The hyperfine ground state of a vacancy with 12 nuclei

A spin 1/2, S₁, has H = Σ A S₁·I (model values, MHz) with 3 × ¹¹B (I = 3/2, A = 50), 3 × ¹⁴N (I = 1, A = 8), 3 × ¹⁴N (I = 1, A = 4) and 3 × ¹¹B (I = 3/2, A = 2). Bound the lowest energy E₀.

Bounds are rounded outwards (lower ones down, upper ones up), term by term in the sums for δ. Errors come from the printed bounds.

E₀ is at least the sum of the minima of H's parts, and for spins a ≤ b a dot product lies between −a(b+1) and ab. Nucleus by nucleus, E₀ ≥ −3×50×(1/2)×(3/2 + 1) − 3×8×(1/2)×(1 + 1) − 3×4×(1/2)×(1 + 1) − 3×2×(1/2)×(3/2 + 1) = −231.

Call the groups' total spins S₂ to S₅. A star of bonds has no sign problem, so by Perron–Frobenius the ground state has each at its largest size, K = 3×3/2 = 9/2 for S₂, 3×1 = 3 for S₃, 3×1 = 3 for S₄ and 3×3/2 = 9/2 for S₅. Lieb–Mattis gives its total spin, S = |9/2 + 3 + 3 + 9/2 − 1/2| = 29/2. The collinear state gives E₀ ≤ −(1/2)×(50×9/2 + 8×3 + 4×3 + 2×9/2) = −135, and group by group E₀ ≥ −50×(1/2)×(9/2 + 1) − 8×(1/2)×(3 + 1) − 4×(1/2)×(3 + 1) − 2×(1/2)×(9/2 + 1) = −167.

Slice the couplings into nested layers, each with one coupling to a sum of spins S(…):
  42 S₁·S₂ ≥ −42×(1/2)×(9/2 + 1) = −115.5
  4 S₁·S(2,3) ≥ −4×(1/2)×(15/2 + 1) = −17
  2 S₁·S(2,3,4) ≥ −2×(1/2)×(21/2 + 1) = −11.5
  2 S₁·S(2,3,4,5) ≥ −2×(1/2)×(15 + 1) = −16
So E₀ ≥ −160.

For spin 1/2 and A > 0 the ground state has every group up and the central spin down, mixed with single flip-flops. Its energy is −ΣAK/2 − δ, where the secular equation reads δ = Σ A²K/(2ΣAK + 2δ − A). Here 2ΣAK = 540 and A²K = 50²×9/2 = 11250, 8²×3 = 192, 4²×3 = 48, 2²×9/2 = 18. The right side falls with δ, so upper and lower bounds alternate, starting from half the largest A:
  δ ≤ 25 gives δ ≥ 11250/540 + 192/582 + 48/586 + 18/588 ≥ 20.83 + 0.32 + 0.08 + 0.03 = 21.26
  δ ≥ 21.26 gives δ ≤ 11250/532.52 + 192/574.52 + 48/578.52 + 18/580.52 ≤ 21.13 + 0.34 + 0.09 + 0.04 = 21.6
  δ ≤ 21.6 gives δ ≥ 11250/533.2 + 192/575.2 + 48/579.2 + 18/581.2 ≥ 21.099 + 0.333 + 0.082 + 0.03 = 21.544
  δ ≥ 21.544 gives δ ≤ 11250/533.088 + 192/575.088 + 48/579.088 + 18/581.088 ≤ 21.104 + 0.334 + 0.083 + 0.031 = 21.552
So E₀ ≥ −(540/4 + 21.552) = −156.552, and E₀ ≤ −156.544.

From above, couple spins of sizes a and b to c (a ⊗ b → c), step by step. In a coupled state Sᵢ acts as gᵢS(X) (projection theorem), with g = 1 at first. Joining X to Y adds the energy G times the product S(X)·S(Y), where G = Σ A gᵢgⱼ over the bonds between them:
  Align S(3,4,5) to 21/2: g = 2/7 for spin 3 and 3/7 for spin 9/2.
  S₁ with S₂, 1/2 ⊗ 9/2 → 4: product (20 − 0.75 − 24.75)/2 = −2.75, G = 50, energy −137.5; g scales by (0.75 − 2.75)/20 = −1/10 and 11/10.
  S(1,2) with S(3,4,5), 4 ⊗ 21/2 → 29/2: product (224.75 − 20 − 120.75)/2 = 42, G = 8×(−1/10)×(2/7) + 4×(−1/10)×(2/7) + 2×(−1/10)×(3/7) = −3/7, energy −18.
So E₀ ≤ −137.5 − 18 = −155.5, with S = 29/2.

Diagonalizing 5 states certifies −156.5507 ≤ E₀ ≤ −156.5506 MHz. Measured from the upper end, and relative to the 21.5506 that it gains below the collinear state, the errors are 345% for nuclei, 48% for groups, 16% for layers, <0.01% for δ's lower bound on E₀ and 4.9% for the coupled state. At total Sᶻ = 29/2, ⟨Sᶻ⟩ ≈ −0.425 for S₁, 4.427 for S₂, 2.999 for S₃, 3.000 for S₄ and 4.500 for S₅, which add up to it apart from rounding.